Gap between bands −2 and −1 in the continuum model of graphene twisted by 1.1°, with a sublattice mass

Write wave vectors in the basis of two unit moiré reciprocal vectors, the second 60° anticlockwise of the first, so that G has integer entries and K = (1/3, 1/3). In one valley and in meV, layer 1 has 330 σ·p + 30 σz with p = k + G + K, and layer 2 has 330 σ·p + 30 σz with p = k + G − K. Tunnelling from 2 to 1 is T = Σ (80 + 100 σ·n) exp(iq·r), over q = (−1/3, −1/3), (2/3, −1/3), (−1/3, 2/3), where n is q's direction turned anticlockwise by 90°. Number the bands in order as …, −1, 1, …, continuing from the bare cones. Bound Δ = min E₋₁(k) − max E₋₂(k).

Bounds, including those on ‖W‖ and |k| below, are rounded outwards (lower ones down, upper ones up). Percentages and bounds on Δ come from the printed numbers.

T is 80 times one sum of three phases on its diagonal, and 100 times two others off it, and the three sums' squared sizes add up to 9. So W, which is all of H but the kinetic term, has ‖W‖ ≤ 3√(80² + 100²) + 30 ≤ 415.

H has no lowest level, so a truncated matrix A gives no bound by itself. In the window |E| < 130, and for |k| ≤ 0.578, an omitted wave keeps a margin d = 330(|G ± K| − 0.578) − 415 − 130. If every d is positive, the omitted block of H − E has an inverse between ±1/d, even while W is being switched on. So by the Schur complement, with N states kept, bands −2 and −1 lie between levels N/2 − 1 and N/2 of A − R and the same levels of A + R, where R = Σ W|p⟩⟨p|W/d over the omitted states. A bound counts only if it falls inside the window. Where a coarse search puts the edges:

states | least d | E₋₂ at Γ, in A | certified | E₋₁ at Γ, in A | certified
24 | 330(√(7/3) − 0.578) − 545 ≈ −232 | −41.94 | no bound | −27.98 | no bound
48 | 330(√(13/3) − 0.578) − 545 ≈ −49 | −40.35 | no bound | −26.56 | no bound
108 | 330(√(25/3) − 0.578) − 545 ≈ 217 | −40.260 | [−40.283, −40.236] | −26.502 | [−26.525, −26.478]
168 | 330(√(37/3) − 0.578) − 545 ≈ 423 | −40.259 | [−40.260, −40.258] | −26.502 | [−26.502, −26.501]

In A, E₋₂ is too low with 24 or 48 states, and E₋₁ is too low with 24 or 48 states. Threefold rotations leave 1/3 of the zone, a polygon with corners Γ = (0, 0), M′ = (1/2, −1/2), M = (0, 1/2), K′ = (2/3, −1/3) and K = (1/3, 1/3).

k | bare cones | E₋₂ | E₋₁
Γ | −191, −191 | [−40.3, −40.2] | [−26.6, −26.5]
M′ | −95, −95 | [−108.9, −108.7] | [−11.3, −11.2]
K | −191, 0 | [−107.3, −107.1] | [−10.9, −10.8]
K′ | −191, 0 | [−107.3, −107.1] | [−10.9, −10.8]

A is affine in k. On a triangle, the top Ritz value of A + R in the centre's states up to band −2 is convex, and so greatest at a corner. Six triangles give E₋₂ ≤ −14.0:

corners | top Ritz value there
Γ, M, (1/6, 1/6) | −18.1, −104.0, −73.2
Γ, (1/3, −1/6), K | −14.0, −50.6, −90.6
Γ, M′, (1/3, −1/6) | −18.1, −104.0, −73.2
(1/6, 1/6), M, K | −75.7, −103.5, −100.2
(1/3, −1/6), M′, K′ | −75.7, −103.5, −100.2
(1/3, −1/6), K′, K | −65.5, −91.6, −76.0

For E₋₁, add to A − R a large multiple of the projector on the centre's states up to band −2. By its rank, the least eigenvalue is still at most the level that bounds E₋₁. That is concave, and so least at a corner. Six triangles give E₋₁ ≥ −39.5:

corners | least eigenvalue there
Γ, M, (1/6, 1/6) | −39.3, −21.1, −15.2
Γ, (1/3, −1/6), K | −38.7, −29.9, −31.5
Γ, M′, (1/3, −1/6) | −39.3, −21.1, −15.2
(1/6, 1/6), M, K | −16.4, −17.2, −16.9
(1/3, −1/6), M′, K′ | −16.4, −17.2, −16.9
(1/3, −1/6), K′, K | −21.1, −25.1, −39.5

Conversely, E₋₂ ≥ −40.25938 at Γ and E₋₁ ≤ −26.50128 there too, so Δ ≤ 13.75810. The slack is the distance to that, as a share of its size. Now bisect the worst cell repeatedly, each half keeping its parent's bound if that is better.

triangles | max E₋₂ ≤ | min E₋₁ ≥ | Δ ≥ | slack | time
6 + 6 | −14.0 | −39.5 | −25.5 | 285% | 0.6 s
24 + 24 | −37.7 | −29.3 | 8.4 | 39% | 3.1 s
100 + 100 | −40.25889 | −26.50174 | 13.75715 | 0.0069% | 13 s

So 13.75715 ≤ Δ ≤ 13.75810 meV. Discarding the cells whose bounds rule them out puts the maximum within 0.019 of Γ and the minimum within 0.0023 of Γ, up to symmetry.